Weighted clusters for the SU(4) Heisenberg model on the NiAs net

SU(4) spins, each with four colours, sit on the infinite NiAs net (octahedral and trigonal-prismatic sites). Its 3D cell has four sites (A1, A2, B1, B2), and B1(1,0,0) is B1 shifted by (1,0,0) cells. Each cell's twelve bonds are equivalent, with J = 1: A1–B1, A1–B1(1,0,0), A1–B1(0,−1,0), A1–B2, A1–B2(−1,0,0), A1–B2(0,1,0), A2–B1, A2–B1(1,0,0), A2–B1(0,−1,0), A2–B2(0,0,−1), A2–B2(−1,0,−1), A2–B2(0,1,−1).
H = Σ J Pᵢⱼ counts each bond once. Pᵢⱼ swaps two sites' colours. Bound the ground-state energy per site, e.

Bounds are rounded outwards (lower ones down, upper ones up), and a tiny safety margin can shift even round values. Gaps and percentages come from the printed numbers.

Let p be the mean of ⟨P⟩ over the bonds. Then e = 3p. The contents of Young diagrams with at most four rows show 6p ≥ −3 on a six-arm star (A1, B1, B2, B1(1,0,0), B1(0,−1,0), B2(−1,0,0), B2(0,1,0)). Multiplying by 0.5 gives e ≥ −1.5000.

Any state bounds e from above. These repeat a unit along the given cell vectors, perhaps with commuting or disjoint gates on top, so that interval arithmetic can evaluate them on the infinite lattice.
optimized unit | repeated by | e ≤
four unentangled spins | (1,0,0) (0,1,0) (0,0,1) | 10⁻⁶
two 8-site clusters | (2,0,0) (0,2,0) (0,0,1) | −0.5007
two 8-site clusters joined by eight 2-site gates | (2,0,0) (0,2,0) (0,0,1) | −0.5913

For Anderson's cluster bound, spread one cell's total coupling, 12 for p, over the matching terms in a cluster, to make an operator W. Averaged over its symmetry copies, ⟨W⟩ = 4e in the ground state, so e ≥ λ/4 for its lowest eigenvalue λ. The weights can be tuned, and other terms added with weights that cancel over equivalent places, since neither changes that average. These are five of 38 clusters tried with tuned weights, each the best trade-off of bound and simplicity in its size range, except III, picked as a weaker contrast:
I, a square with one of its 15 neighbours: A1, B1, A2, B1(1,0,0), B1(0,−1,0)
II, A1 with its six neighbours: A1, B1, B2, B1(1,0,0), B1(0,−1,0), B2(−1,0,0), B2(0,1,0)
III, a hexagon with one of its 19 neighbours: A1, B1, A1(−1,0,0), B1(−1,−1,0), A1(−1,−1,0), B1(0,−1,0), B2(−1,0,0)
IV, A1 with its six neighbours and one further site: A1, B1, B2, B1(1,0,0), B1(0,−1,0), A2, B2(−1,0,0), B2(0,1,0)
V, A1 with its six neighbours and two further sites: A1, B1, B2, B1(1,0,0), B1(0,−1,0), B2(−1,0,0), B2(0,1,0), A2, A2(0,0,1)

The table has certified lower bounds on e, with the number of free weights in brackets. The gap is from a row's best bound to the best trial state's energy, relative to 1.3413, that state's depth below the infinite-temperature energy 0.75.
cluster | sites | bonds | equal weights | tuned weights | added pair terms | added three-site terms | gap | seconds
I | 5 | 6 | −2.0001 | none free | none free | none free | 105% | <0.1
II | 7 | 6 | −1.5001 | none free | none free | none free | 68% | 0.1
III | 7 | 9 | −2.1557 | −2.1398 (1) | none free | −2.1398 (2) | 115% | 0.4
IV | 8 | 9 | −1.8165 | −1.5001 (2) | −1.5001 (3) | −1.5001 (8) | 68% | 0.8
V | 9 | 12 | −1.6310 | −1.4942 (1) | none free | not run | 67% | 0.7
On V, tuned weights close 13% of the gap from −1.6310 and added pair terms none. The 5 sites of I beat the 7 of III by 0.1397.

Number the sites of II from 1 to 7. Equal weights put 2 for p on 1–2, 1–3, 1–4, 1–5, 1–6, 1–7. For the Young diagrams [2,2,2,1], [3,2,1,1], [4,1,1,1], [3,3,1], [4,2,1], W's lowest levels are −6.0000, −6.0000, −6.0000, −4.0000, −4.0000, and no other sector goes below the least of them. Interval Cholesky factorization proves W ≥ −6.0001, so e ≥ −1.5001.

The best lower bound is the table's entry for V with tuned weights, whose certificate isn't printed. So −1.4942 ≤ e ≤ −0.5913, which is 0.5913 to 1.4942 below the unentangled state's 0.